Which solvable potential comes closest to the field of a Gaussian charge?

In the continuum in three dimensions, H = −½∇² + V(r) in atomic units, with V(r) = −erf(0.5r)/r. With n radial nodes, bound the levels (n = 1, ℓ = 2), (n = 2, ℓ = 1), (n = 3, ℓ = 0) and (n = 2, ℓ = 3) by pointwise comparison with solvable potentials. Errors, in brackets, are relative to the binding energy.

Bounds are rounded outwards (lower ones down, upper ones up). Errors and the gap come from the printed numbers.

Let U be V plus the centrifugal term. If U − W ≥ c everywhere, min–max puts each level above c plus W's level, and U − W ≤ c puts it below. Each c is proved in interval arithmetic, for rounded parameters. Only some of the forms tried are listed. On each side the last is the best, leaving aside any that barely improves on a simpler one. Errors are measured from the middle of the node count's interval.

For n = 1, ℓ = 2, U = −erf(0.5r)/r + 3/r², and a validated node count gives −0.031123 < E < −0.031122.
- The Coulomb form, W = ½[s(s − 1)/r² − b/r], has the level ½[−b²/(2n + 2s)²]. With s = 3 and b = 2: W = 3/r² − 1/r and U − W ≥ 0, tightest at r = ∞. Adding ½[−(2/8)²] ≈ −0.031250 gives E ≥ −0.03125 (0.41%).
- From below, the search found no gain from moving s away from 3 in the Coulomb form.
- The oscillator form, W = ½[s(s − 1)/r² + b²r²], has the level ½[b(4n + 2s + 1)]. With s = 3 and b = 0.00595: W = 3/r² + 0.00001770125r² and U − W ≤ −0.04925, tightest at r ≈ 30. Adding ½[0.00595·11] ≈ 0.03273 gives E ≤ −0.0165 (47%).
- Kratzer, with s = 3.21 and b = 2.12: W = 3.54705/r² − 1.06/r and U − W ≤ 0.00165, tightest at r ≈ 18. Adding ½[−(2.12/8.42)²] ≈ −0.03170 gives E ≤ −0.0300 (3.6%).
- From above, the search found no gain from moving s away from 3 in the oscillator form.
The gap is 4.0%. This is how far the two best curves lie from U:
r | 4.7 | 11 | 22 | 29 | 37
probability inside r | 2% | 15% | 52% | 86% | 98%
Coulomb, below | 0.00019 | under 10⁻¹² | under 10⁻¹² | under 10⁻¹² | under 10⁻¹²
Kratzer, above | 0.01346 | 0.00072 | 0.00005 | 0.00023 | 0.00043

For n = 2, ℓ = 1, U = −erf(0.5r)/r + 1/r², and a validated node count gives −0.02968 < E < −0.02967.
- Coulomb, with s = 2 and b = 2: W = 1/r² − 1/r and U − W ≥ 0, tightest at r = ∞. Adding ½[−(2/8)²] ≈ −0.03125 gives E ≥ −0.0313 (5.5%).
- Oscillator, with s = 2 and b = 0.00358: W = 1/r² + 0.0000064082r² and U − W ≤ −0.0351, tightest at r ≈ 43. Adding ½[0.00358·13] ≈ 0.02327 gives E ≤ −0.0118 (60%).
- Kratzer, with s = 2.33 and b = 2.12: W = 1.54945/r² − 1.06/r and U − W ≤ 0.00164, tightest at r ≈ 18. Adding ½[−(2.12/8.66)²] ≈ −0.02996 gives E ≤ −0.0283 (4.6%).

For n = 3, ℓ = 0, U = −erf(0.5r)/r, and a validated node count gives −0.02574 < E < −0.02573.
- Coulomb, with s = 1 and b = 2: W = −1/r and U − W ≥ 0, tightest at r = ∞. Adding ½[−(2/8)²] ≈ −0.03125 gives E ≥ −0.0313 (22%).
- Oscillator, with s = 1 and b = 0.00241: W = 0.00000290405r² and U − W ≤ −0.02696, tightest at r ≈ 56. Adding ½[0.00241·15] ≈ 0.01808 gives E ≤ −0.0088 (66%).
- Kratzer, with s = 1.64 and b = 2.08: W = 0.5248/r² − 1.04/r and U − W ≤ 0.00077, tightest at r ≈ 26. Adding ½[−(2.08/9.28)²] ≈ −0.02512 gives E ≤ −0.0243 (5.6%).

For n = 2, ℓ = 3, U = −erf(0.5r)/r + 6/r², and a validated node count gives −0.01388784 < E < −0.01388783.
- Coulomb, with s = 4 and b = 2: W = 6/r² − 1/r and U − W ≥ 0, tightest at r = ∞. Adding ½[−(2/12)²] ≈ −0.01388889 gives E ≥ −0.0138889 (0.0077%).
- Oscillator, with s = 4 and b = 0.0016: W = 6/r² + 0.00000128r² and U − W ≤ −0.02051, tightest at r ≈ 73. Adding ½[0.0016·17] ≈ 0.01360 gives E ≤ −0.0069 (50%).
- Kratzer, with s = 4.15 and b = 2.06: W = 6.53625/r² − 1.03/r and U − W ≤ 0.00042, tightest at r ≈ 36. Adding ½[−(2.06/12.3)²] ≈ −0.014025 gives E ≤ −0.01360 (2.1%).

By these comparisons, the step from (n = 1, ℓ = 2) up to (n = 2, ℓ = 1) is between −0.0013 and 0.0030, which leaves their order open.